Band bottom of a body-centred tetragonal array of quantum dots with space group I4/mmm

A particle in the infinite continuum has H = −∇²/(4π²) + V. The cell is spanned by perpendicular vectors of lengths 1, 1 and 0.8, with the extra translation (1/2, 1/2, 1/2). With centres in fractional coordinates, V = −0.5 in a ball of radius 0.22 centred at (0, 0, 0); and V = 0 elsewhere. Bound its least energy E₀.

Bounds are rounded outwards (lower ones down, upper ones up), and each term in a sum's upper bound is rounded up. Percentage widths come from the printed numbers.

The balls fill f = 2×(4π/3)×0.22³/0.8 ≈ 0.111506 of the cell. So ⟨V⟩ ≈ −0.055753, its variance is σ² ≈ 0.024768, and −0.5 ≤ E₀ ≤ −0.05575. Wave vectors are listed in the reciprocal basis, so exp(2πi G·r) is periodic for integers G = (h, j, l) with h + j + l even, and |G|² = h² + j² + 1.5625l². The ground state is periodic, and every wave but the constant has kinetic energy t = |G|² ≥ 2. Temple's bound is ⟨V⟩ − σ²/(2 − 0.5 − ⟨V⟩) ≥ −0.0717. Capping all those t at 2 lowers H to 2 + V minus 2 times the projector on the constant. So E is a lower bound if 2 + V − E is positive, with harmonic mean at least 2. At E = −0.07098 that mean is 1/(0.111506/1.57098 + 0.888494/2.07098) ≈ 2.000001.

The Fourier coefficients are V(G) = V f F S, where F = 3(sin x − x cos x)/x³ at x = 2π|G| × radius, and S is the mean of exp(−2πi G·r) over the centres. Let w sum |V(G)|² over a set of equivalent G, so that by Parseval the w total σ². Off the constant, H ≥ t − 0.5, so by the Schur complement any E below 1.5 with Σ w/(t − 0.5 − E) ≤ ⟨V⟩ − E is a lower bound. Try E = −0.06496, with F and w calculated from unrounded values:

G | count | t | x | F | S | w | w/(t − 0.43504) ≤
(1, 1, 0) | 4 | 2 | 1.95 | 0.666 | 1 | 0.00552275 | 0.003530
(1, 0, 1) | 8 | 2.5625 | 2.21 | 0.589 | 1 | 0.0086164 | 0.004051
(2, 0, 0) | 4 | 4 | 2.76 | 0.417 | 1 | 0.0021643 | 0.000608
(0, 0, 2) | 2 | 6.25 | 3.46 | 0.216 | 1 | 0.0002913 | 0.000051
(2, 1, 1) | 16 | 6.5625 | 3.54 | 0.194 | 1 | 0.0018743 | 0.000306
(2, 2, 0) | 4 | 8 | 3.91 | 0.106 | 1 | 0.0001404 | 0.000019
(1, 1, 2) | 8 | 8.25 | 3.97 | 0.093 | 1 | 0.0002164 | 0.000028
(3, 1, 0) | 8 | 10 | 4.37 | 0.019 | 1 | 8.68×10⁻⁶ | 0.000001

The remaining 0.00593, or 24% of σ², has t ≥ 10.25 and adds at most 0.000605. The total, 0.009199, is under ⟨V⟩ − E ≥ 0.009207, so E₀ ≥ −0.06496, which beats −0.07098.

In real space, cut out a ball of radius 0.4 around each dot, with a free (Neumann) wall, which can only lower the energy. These don't overlap, and H ≥ 0 between them. At E = −0.09216 the radial solution sin(qr)/r has q ≈ 4.0126, no node, and u′/u ≈ −1.2470 at r = 0.22. The outer solution, with decay rate 1.9074 and no slope at the wall, has the lower value −1.2473 there. Joined, they make a positive u with Hu ≥ Eu, so E₀ ≥ −0.09216, which is no better than −0.06496.

Now keep all waves below t = Λ, and write [g] for a function's matrix in them. Schur's bound subtracts ([V²] − [V]²)/(Λ − 0.5 − E) from [V]. Capping the kinetic energy at Λ replaces [V] by [1/(Λ + V − E)]⁻¹ − Λ + E, since a positive g is at least [1/g]⁻¹. Either way, E is a lower bound if t plus that matrix has no eigenvalue below E.

waves | Λ | Ritz (upper) | Schur | capped | width/(⟨V⟩ − E₀) | time
1 | 2 | −0.055 | −0.072 | −0.071 | 197% | 3 ms
17 | 6.25 | −0.0631 | −0.0650 | −0.0649 | 22% | 4 ms
47 | 10 | −0.06370 | −0.06442 | −0.06441 | 8.7% | 8 ms
167 | 22.25 | −0.06383 | −0.06405 | −0.06405 | 2.7% | 43 ms
369 | 38.6 | −0.06386 | −0.06397 | −0.06397 | 1.4% | 0.2 s
995 | 72 | −0.063889 | −0.063929 | −0.063929 | 0.49% | 2.3 s

So −0.063929 ≤ E₀ ≤ −0.063889. The table's percentages take ⟨V⟩ − E₀ as 0.008136. From 167 waves on, the width falls about as Λ^−1.5. The Ritz state has kinetic energy 0.0092, and 15% of its weight in the balls, which fill 11%.

Second-order perturbation theory has Σw/t ≈ 0.0027614 + 0.0033625 + 0.0005411 + 0.0000466 + 0.0002856 + 0.0000176 + 0.0000262 + 0.0000009, plus at most 0.000579. Its energy, in [−0.06338, −0.06279], is provably too high.

At other strengths:

V scaled by | ⟨V⟩ | capped, one wave | E₀ from 369 waves
−1 | 0.05575 | 0.04542 | [0.049263, 0.049340]
0.25 | −0.01394 | −0.01476 | [−0.014407, −0.014400]
1 | −0.05575 | −0.07098 | [−0.06397, −0.06386]
4 | −0.22301 | −0.66785 | [−0.4177, −0.4150]